The dipole moment μ_z of cyanoacetylene from density matrices under an energy cap

Cyanoacetylene, HCCCN, is linear, in the order H–C–C′–C″–N along z. It has C–H = 1.08 Å, C–C′ = 1.21 Å, C′–C″ = 1.38 Å and C″–N = 1.16 Å. Ĥ is the Coulomb Hamiltonian of 8 electrons (18 more are frozen) in 9 orbitals: 1π⁴ 2π⁴ of Hartree–Fock (RHF) in cc-pVDZ, and the lowest 5 of the 8 virtual combinations closest to the STO-3G space. Its rounded integrals define a finite-basis problem, not the continuum one. Energies are in mEh, with totals counted from E(RHF) = −168.560 Eh. The Fock levels are 1π −543 (39% on C″), 2π −424 (37% on C), 3π 184 (35% on C), 10σ 431 and 4π 436 (33% on C″). Percentages are uncertified weights of orbitals on atoms and, below, of vectors in excitations i → a of the RHF determinant (only the largest are listed).

ψ is the lowest of 1500 ¹A₁ states (in C₂v), and A is the dipole moment μ_z, Σqz over all charges q, about the centre of nuclear charge (in D). Operators are projected on these states. Enclose ⟨A⟩ in ψ by semidefinite programs over the 642 elements of the one- and two-electron density matrices, given the electron number N, the spin S and an upper bound U on the energy. Bounds are rounded outwards. Widths are taken from the printed bounds; other table entries, intermediate steps and diagnostics use unrounded values.

The one-electron matrix of A has the rounded eigenvalues −9.1 (×2), −3.6 (×2), 3.1 (×2), 5.9, 8.9 (×2), and the frozen electrons add −0.7. Filling the unrounded ones from either end with 4 pairs gives A₋ = −52 ≤ A ≤ A₊ = 54. Shell by shell, RHF gives −0.719 (frozen electrons) − 4×2.393 (1π) + 4×1.559 (2π) ≈ −4.06. Every state has ⟨O†O⟩ ≥ 0 for O ~ aa (D), a†a† (Q) and a†a (G), and ⟨O†O + OO†⟩ ≥ 0 for aaa (T1). For O ~ a†a that keep its spin and spatial symmetry, the eigenstate ψ also obeys 12 Brillouin equations ⟨[Ĥ, O]⟩ = 0 (B) and, being the lowest, stability, ⟨[O†, [Ĥ, O]]⟩ ≥ 0 (St). So ⟨A⟩ lies between the extremes of A over all density matrices that pass these tests and have ⟨Ĥ⟩ ≤ U; no gap is needed. With U = −149.01, from full CI, verified dual solutions give these intervals, whose widths are in units of 0.268, the distance from RHF's −4.056 to the uncertified true −3.788:
conditions | largest block | seconds | energy ≥ | ⟨A⟩ | width
D and occupations ≤ 2 | 21 | 0.53 | −3604 | [−43, 34] | 290
DQ | 21 | 0.52 | −2121 | [−21, 16] | 140
DQG | 33 | 1.7 | −162 | [−6.1, −1.6] | 17
DQG + B | 33 | 1.5 | −162 | [−4.7, −3.0] | 6.3
DQG + T1 | 88 | 4.8 | −157.1 | [−5.6, −2.1] | 13
DQG + T1 + B | 88 | 4.6 | −157.1 | [−4.4, −3.3] | 4.1

B removes 62% of the DQG width. It cannot raise the energy bound, since the relaxed set is closed under orbital rotations. T1 takes the distance from that bound to U from 12.99 to 8.09, for which a square-root law predicts a width of 4.5×√(8.09/12.99) ≈ 3.6; it is 3.5. Keeping occupations between 0 and 2, DQG + B gives [−5.1, −2.5] without D, [−4.8, −2.9] without Q and [−19, 15] without G.

On states of this N and S, with the squares O†O sorted by O's spin, the DQG certificates read, with rounded multipliers, A + 6.1 ⪰ 0.0872(U − Ĥ) + squares, whose mean in ψ includes 75% from singlet G, 9.7% from triplet G and 5.2% from triplet D; and −1.6 − A ⪰ 0.0858(U − Ĥ) + squares, whose mean in ψ includes 78% from singlet G, 8.4% from triplet G and 5.8% from triplet D. DQG's extreme one-electron density matrices (uncertified) differ most in:
element | of A | at the minimum | in ψ | at the maximum
2π–3π | 4.4 | −0.114 | 0.008 | 0.114
1π–3π | 0.5 | 0.017 | −0.004 | 0.035
1π–2π | 5.7 | 0.002 | 0.006 | 0.014
2π–4π | 0.1 | 0.029 | −0.002 | 0.023
The minimum has |⟨[Ĥ, O]⟩| = 190 for the rotation of 2π into 3π, and a violated doublet T1 condition, led by a(1π) a(4π) a(3π). The maximum has |⟨[Ĥ, O]⟩| = 190 for the rotation of 2π into 3π, and a violated doublet T1 condition, led by a(1π) a(4π) a(3π).

Looser caps give these intervals, beside the extremes over genuine states under the same cap:
cap U | all ¹A₁ states (uncertified) | DQG | DQG + B | DQG + B + St
none | – | [−52, 54] | [−52, 52] | [−25, 28]
0 (RHF) | [−11, 4] | [−13, 5] | [−7.7, 0.0] | [−7.7, 0.0]
−136.2 (CISD) | [−5.9, −1.7] | [−7.1, −0.7] | [−5.0, −2.6] | [−5.0, −2.6]
−149.01 (full CI) | [−3.837, −3.739] | [−6.1, −1.6] | [−4.7, −3.0] | [−4.7, −3.0]

Under the RHF and CISD caps, DQG + B gives a narrower interval than perfect knowledge of which density matrices belong to states would. With no cap, B and St leave 50% of DQG's interval, and B alone 98%. Every interval contains the RHF value, −4.06, so the direction of the correlation shift is not decided. ⟨A⟩ is negative, as DQG is the first to prove, so that the N end is the negative one.